The best order of 8 unequal ions on a ring

8 classical particles move on a circle of radius 1: 3 of kind A (charge q = 1), 4 of kind B (charge q = 4) and 1 of kind C (charge q = 6). A pair at chord distance r adds qq′/r. Find the order in the ground state, and enclose its energy E₀.

Bounds, including the cost of other orders, are rounded outwards (lower ones down, upper ones up), and the closest rival's energy down and its slack up. Percentages come from the printed bounds.

Clusters first. Each pair is best off diametrically opposite, which gives AA 3 × 0.5, AB 12 × 2, AC 3 × 3, BB 6 × 8, BC 4 × 12. So E₀ ≥ 130.5. The sum of a triple's three such pair energies has the minimum (certified as below) AAA 1.732 (×1), AAB 5.032 (×12), AAC 7.158 (×3), ABB 13.321 (×18), ABC 18.665 (×12), BBB 27.713 (×4), BBC 36.823 (×6). Each pair lies in 6 triples, and dividing the total by 6 gives E₀ ≥ 146.52. The 70 clusters of 4, divided by 15, give 159.48. The 56 clusters of 5, divided by 20, give 170.57.

In a fixed cyclic order a pair's angle θ stays between 0 and 2π, and with r = 2 sin(θ/2) its energy has a second derivative of at least (1/8)qq′. Under shifts δ with Σqδ = 0, the pairs' Taylor terms ½ × (1/8)qq′(δ − δ′)² add up to (25/16)Σqδ², as Σq = 25. So trial angles with net torques G (per radian) bound their whole order by E ≥ E_trial − Σ (4/25)G²/q. Take ABBABBAC at 0, 39.1, 95.7, 133.8, 172, 228.5, 267.7, 313.8 degrees. For each later particle, a row gives the distance, the pair energy and the torque on that particle, each calculated from the angles.
A₁ | 0.669, 5.97676, 8.416 | 1.483, 2.69763, 1.221 | 1.84, 0.54358, 0.116 | 1.995, 2.00488, 0.07 | 1.824, 2.19355, −0.494 | 1.442, 0.69333, −0.333 | 0.785, 7.64649, −8.963
B₂ | 0.948, 16.8745, 15.67 | 1.471, 2.71922, 1.252 | 1.833, 8.72684, 1.902 | 1.993, 8.02699, −0.33 | 1.823, 2.19442, −0.495 | 1.355, 17.7117, −9.614
B₃ | 0.653, 6.12758, 8.873 | 1.235, 12.9508, 8.244 | 1.833, 8.73017, 1.907 | 1.995, 2.00488, 0.07 | 1.89, 12.69527, −2.192
A₄ | 0.654, 6.11214, 8.825 | 1.471, 2.71922, 1.252 | 1.84, 0.54338, 0.116 | 2, 3, 0
B₅ | 0.947, 16.9019, 15.728 | 1.483, 2.69763, 1.221 | 1.89, 12.6991, 2.199
B₆ | 0.671, 5.96211, 8.372 | 1.355, 17.7117, 9.614
A₇ | 0.783, 7.66216, 9.004
particle | G | slack
A₁ | −0.033 | 0.00017
B₂ | 0.031 | 3.8×10⁻⁵
B₃ | −0.011 | 4.8×10⁻⁶
A₄ | 0.048 | 0.00037
B₅ | −0.107 | 0.00046
B₆ | 0.077 | 0.00024
A₇ | −0.053 | 0.00045
C₈ | 0.048 | 6.1×10⁻⁵
The rows' pair energies sum to 21.75622 + 56.25367 + 42.5087 + 12.37474 + 32.29863 + 23.67381 + 7.66216. The minimum for ABBABBAC is therefore in [196.5261, 196.5280].

trial for ABBABBAC | lower | upper | gap/E₀
equal spacing | 164 | 200 | 18%
equilibrium rounded to 5° | 194.3 | 196.7 | 1.2%
equilibrium rounded to 1° | 196.505 | 196.531 | 0.013%
equilibrium rounded to 0.1° | 196.5261 | 196.5280 | 0.00097%
Measured from the final upper bound, the cluster bounds leave 34%, 25%, 19% and 13%.

The closest rival, ABABBBAC, taken at 0, 38.8, 76.8, 114.9, 171.7, 228.6, 267.8, 314, has the torques −0.014, 0.025, 0.006, 0.023, −0.095, 0.077, 0.006, −0.028, so it can't go below its energy less its slack, 196.53391 − 0.00071 = 196.5332. Certifying all 19 orders (up to rotation and reflection) at their equilibria, in interval arithmetic, took 0.05 s. The table has the lowest 14 and the highest two.
rank | order | spacings, each to the nearest degree | E, at least
1 | ABBABBAC | 39, 57, 38, 38, 57, 39, 46, 46 | 196.527834
2 | ABABBBAC | 39, 38, 38, 57, 57, 39, 46, 46 | 196.53383
3 | ABABBABC | 39, 38, 38, 56, 38, 38, 66, 46 | 196.667
4 | ABABBACB | 38, 38, 38, 57, 39, 46, 66, 38 | 196.679
5 | ABABABBC | 39, 38, 38, 38, 38, 57, 66, 46 | 196.707
6 | AABBBBAC | 23, 37, 57, 57, 57, 39, 46, 44 | 196.722
7 | ABABABCB | 38, 38, 38, 38, 38, 66, 66, 38 | 196.840
8 | AABBBABC | 23, 37, 57, 57, 38, 38, 66, 44 | 196.847
9 | AABBABBC | 23, 37, 56, 38, 38, 57, 66, 44 | 196.869
10 | AABABBBC | 23, 37, 38, 38, 57, 58, 66, 44 | 196.898
11 | AABBBACB | 22, 37, 56, 57, 39, 46, 66, 37 | 196.928
12 | AABBACBB | 22, 37, 56, 39, 46, 66, 57, 37 | 196.962
13 | AABACBBB | 22, 36, 39, 46, 66, 58, 56, 36 | 196.979
14 | AABBABCB | 22, 37, 56, 38, 38, 66, 66, 37 | 197.072
18 | AAABBBCB | 21, 21, 36, 56, 57, 67, 66, 36 | 197.492
19 | AAABBCBB | 21, 21, 36, 57, 67, 67, 57, 36 | 197.52
The first equilibrium's energy is at most 196.527835. So 196.527834 ≤ E₀ ≤ 196.527835, and the ground state is ABBABBAC. Any inequivalent order costs at least 0.0059 more, about 0.0030% of E₀.